The Hartree–Fock weight in formaldazine, from energy moments

Formaldazine, C₂H₄N₂, is the planar all-trans zigzag CH₂–N–N–CH₂, numbered 1 to 4 in that order. Its chain bonds lie in the yz plane at ±30° to +y, with the even atoms towards +z, and all its angles are 120°. Its bonds, and their symmetric copies, are C1–N2 = 1.27, N2–N3 = 1.37 and C–H = 1.09 Å. Ĥ is the Coulomb Hamiltonian of 4 π electrons (26 more are frozen) in 4 orbitals: π₁² π₂² of Hartree–Fock (RHF) in cc-pVDZ, and the 2 virtual π combinations closest to the STO-3G space. Its rounded integrals define a finite-basis problem, not the continuum one. Energies are in mEh, with totals counted from E(RHF) = −186.895 Eh. The Fock levels are π₁ −539 (36% each on N2 and N3), π₂ −380 (29% each on C1 and C4), π₃ 194 (36% each on C1 and C4) and π₄ 332 (29% each on N2 and N3). Percentages are uncertified weights of orbitals on atoms and, below, of vectors in excitations i → a of the RHF determinant (only the largest are listed).

ψ is the lowest of 12 ¹Ag states (in C₂h), with energy E₀. Bound w = |⟨Φ|ψ⟩|², for the RHF determinant Φ, from its Lanczos coefficients a_k (diagonal) and b_k, which encode its energy moments, and a sharp floor under the second level. Bounds are rounded outwards. Widths are taken from the printed bounds; other table entries, intermediate steps and diagnostics use unrounded values.

As exceptions, (V/D)² and the share of the slack come from the printed numbers.

The second ¹Ag level (26% π₂² → π₃²), rounded down, is β = 306. A verified Cholesky factorization of Ĥ − β plus a rank-one term proves that only ψ lies below it (this step needs the whole matrix, and is not timed below). So w is Φ's whole weight below 306. These are the heaviest excitations in ψ, each with the norm V and mean energy D of its part of ĤΦ, and the first-order weight (V/D)² (all uncertified):
excitation | coupling V | energy D | (V/D)² | weight in ψ
π₁ π₂ → π₃ π₄ | 139 | 1127 | 0.015 | 0.033
π₂² → π₃² | 89 | 636 | 0.020 | 0.022
π₂² → π₄² | 85 | 875 | 0.0094 | 0.0070
π₁² → π₄² | 80 | 1117 | 0.0051 | 0.0066
π₁² → π₃² | 72 | 973 | 0.0055 | 0.0049

Their V² make up nearly all of the variance, b₁² = 214.37². With a₁ = 0, Cantelli's inequality gives w ≥ 306²/(306² + 214.37²) ≈ 0.670. Next, a₂ = 783.02, so the Ritz values are 391.51 ∓ √(391.51² + 214.37²) = −54.85 and 837.87. As E₀ is below the first, averaging (Ĥ − 837.87)² in Φ gives w ≤ (214.37² + 837.87²)/892.72² ≈ 0.939 (Gauss). For the other side, the pivots of the Lanczos matrix minus β start from d₁ = −306, with d₂ = 783.02 − 306 + 214.37²/306 = 627.2. Closing the chain with a* = β + b₂²/d₂ = 306 + 287.87²/627.2 = 438.1 makes β an eigenvalue, with the levels −67, 306 and 982.1 (Gauss–Radau) and the lowest eigenvector (1, −0.3125, 0.1781). No spectrum with these moments has less weight below β (Chebyshev–Markov–Stieltjes), so w ≥ 1/(1 + 0.3125² + 0.1781²) ≈ 0.885.

Repeating this for 5 steps (0.4 ms to find a_k and b_k), the lowest levels also enclose E₀ (Lehmann, Ritz). The last column uses the uncertified w = 0.92388:
k | a_k | b_k | d_k | a* | E₀ ≥ | E₀ ≤ | w ≥ | w ≤ | width/(1 − w)
1 | 0 | 214 | −306 | 156 | −150.2 | 0 | 0.670 | 1 | 4.3
2 | 783 | 288 | 627 | 438 | −67.0 | −54.8 | 0.885 | 0.939 | 0.71
3 | 1302 | 405 | 864 | 496 | −60.1 | −58.8 | 0.9198 | 0.9271 | 0.096
4 | 981 | 289 | 486 | 478 | −59.52 | −59.40 | 0.92340 | 0.92436 | 0.013
5 | 942 | 280 | 464 | 475 | −59.470 | −59.458 | 0.92384 | 0.92396 | 0.0016

At k = 3, 56% of the slack is in the lower bound, whose spectrum puts 0.018 at 306. The true second level has 0.00089, and the heaviest excited levels have 0.0096 at 476 (58% π₁ → π₃), 0.015 at 567 (46% π₂ → π₄) and 0.034 at 742 (29% π₁ π₂ → π₃ π₄), uncertified. Lowering β to 123 or 14 would leave w ≥ 0.905 or 0.833. Knowing E₀ = −59.47 would give Eckart's w ≥ 306/365.47 ≈ 0.837, and Gordon's w ≤ 1/(1 + (59.47/214.37)²) ≈ 0.929, and then [0.9174, 0.9247] at k = 2, [0.92321, 0.92397] at k = 3 and [0.923822, 0.923895] at k = 4.

Varying N2–N3, with new orbitals each time:
N2–N3 | b₁ | a₂ | b₂ | β | w ≥ (Cantelli) | w at k = 2 | w later | heaviest excitation
1.20 Å | 211 | 819 | 357 | 279 | 0.636 | [0.866, 0.945] | [0.9193, 0.9219] at k = 4 | 3.7% π₂² → π₃²
1.37 Å | 214 | 783 | 288 | 306 | 0.670 | [0.885, 0.939] | [0.92340, 0.92436] at k = 4 | 3.3% π₁ π₂ → π₃ π₄
1.50 Å | 217 | 767 | 261 | 328 | 0.696 | [0.892, 0.936] | [0.9213, 0.9258] at k = 3 | 3.5% π₁ π₂ → π₃ π₄
1.60 Å | 218 | 758 | 249 | 343 | 0.712 | [0.895, 0.934] | [0.9215, 0.9248] at k = 3 | 3.6% π₁ π₂ → π₃ π₄